Frustrated O(3) quantum rotors on the kagome lattice

Each site of the infinite kagome lattice (corner-sharing triangles) has a unit vector n with 3 components, whose squared angular momentum L² has levels l(l + 1). A site has 4 neighbours.
H = ½ Σ L_i² + 5 Σ_⟨ij⟩ n_i·n_j.
Bound the ground-state energy per site, e.

Bounds are rounded outwards (lower ones down, upper ones up). Gaps come from the printed bounds.

Write the coupling as −10n·γn, where the matrix γ has −1/4 on bonds. Since (Σ n)² ≥ 0 on each triangle, −1 ≤ γ ≤ 1/2, and dropping L² gives e ≥ −5. Next give each bond the share |γ_ij| of its ends' kinetic energy. Its ground state is rotation invariant, and there it is |γ_ij| times the pendulum L² − 20 cos θ, with cos θ = −n_i·n_j, which is tridiagonal on the zonal harmonics C_l, since cos θ C_l = ((l + 1)C_(l+1) + l C_(l−1))/(2l + 1). Its off-diagonal entries are negative, so putting any positive numbers in place of the C_l bounds it by the least ratio of a row's value to its C_l. Successive ratios C_l/C_(l−1) = 0.709, 0.509, 0.373, 0.28, 0.217, 0.204, 1, 1, … give at least −14.2. The shares add up to ½ per site, so e ≥ −7.100.

Completing a square gives L_i² ≥ div F_i − F_i² for any tangent field F_i. For a matrix B = b(γ), let F_i be the part of (Bn)_i tangent to the sphere, and s = n_i·(Bn)_i. Then L_i² ≥ 2(B_ii − s) + s² − (Bn)_i², and s² − 2s ≥ −1. What is left of H is a quadratic form in unit vectors, which its extreme eigenvalue bounds, so
e ≥ tr b − 1/2 − ½ max(b² + 20γ),
with the trace taken per site and the maximum over −1 ≤ γ ≤ 1/2. Closed walks give tr γ² = 4/4² = 1/4, tr γ³ = −4/4³ = −1/16, tr γ⁴ = 28/4⁴, tr γ⁵ = −60/4⁵ and tr γ⁶ = 264/4⁶, while tr γ = 0.
b = 2.3 − 3.22γ has tr b = 2.3 and b² + 20γ = 5.29 + 5.188γ + 10.3684γ² ≤ 10.477, so e ≥ −3.439.
b = 2.97 − 3.94γ − 1.73γ² has tr b = 2.5375 and b² + 20γ = 8.8209 − 3.4036γ + 5.2474γ² + 13.6324γ³ + 2.9929γ⁴ ≤ 10.323, so e ≥ −3.124.
b = 3.15 − 3.6γ − 2.62γ² − 1.37γ³ has tr b ≈ 2.58063 and b² + 20γ = 9.9225 − 2.68γ − 3.546γ² + 10.233γ³ + 16.7284γ⁴ + 7.1788γ⁵ + 1.8769γ⁶ ≤ 10.275, so e ≥ −3.057.
The spherical model's b = √(10.184 − 20γ) has tr b ≥ 2.6020 by Gauss quadrature, so e ≥ −2.990.

From above, independent rotors with |ψ|² = exp(κ cos θ), about axes that sum to zero on each triangle, have ⟨cos θ⟩ = m(κ) = coth κ − 1/κ and energy ¼κm − 5m². At κ = 5.7, m = 0.8246 and e ≤ −2.224. If |ψ|² is the distribution of the directions of correlated Gaussian vectors, the bound is only −2.159.

The table collects the lower bounds, by the degree of b. Gaps to −2.224 are relative to the best trial state's |e|, 2.224.
method | e ≥ | gap | seconds
single bonds | −7.100 | 219% | –
degree 1 | −3.439 | 55% | 0.007
degree 2 | −3.124 | 40% | 0.02
degree 3 | −3.057 | 37% | 0.01
degree 5 | −3.005 | 35% | 0.03
degree 8 | −2.994 | 35% | 0.1
square root | −2.990 | 34% | 0.1
So −2.990 ≤ e ≤ −2.224. Second-order perturbation theory gives −(2 × 25)/6 ≈ −8.333, below the proved floor.

With N components, the coupling scaled as N(N − 1), and the better lower bound's gap relative to the size of the upper bound:
N | factor | e ≥ (bonds) | e ≥ (square root) | e ≤ | state | gap
2 | 1/3 | −2.456 | −1.071 | −0.813 | product | 32%
5 | 10/3 | −23.06 | −9.47 | −7.82 | Gaussian | 21%
9 | 12 | −81.64 | −33.02 | −29.74 | Gaussian | 11%
16 | 40 | −270.00 | −108.22 | −102.09 | Gaussian | 6.0%
32 | 496/3 | −1109.60 | −442.57 | −429.94 | Gaussian | 2.9%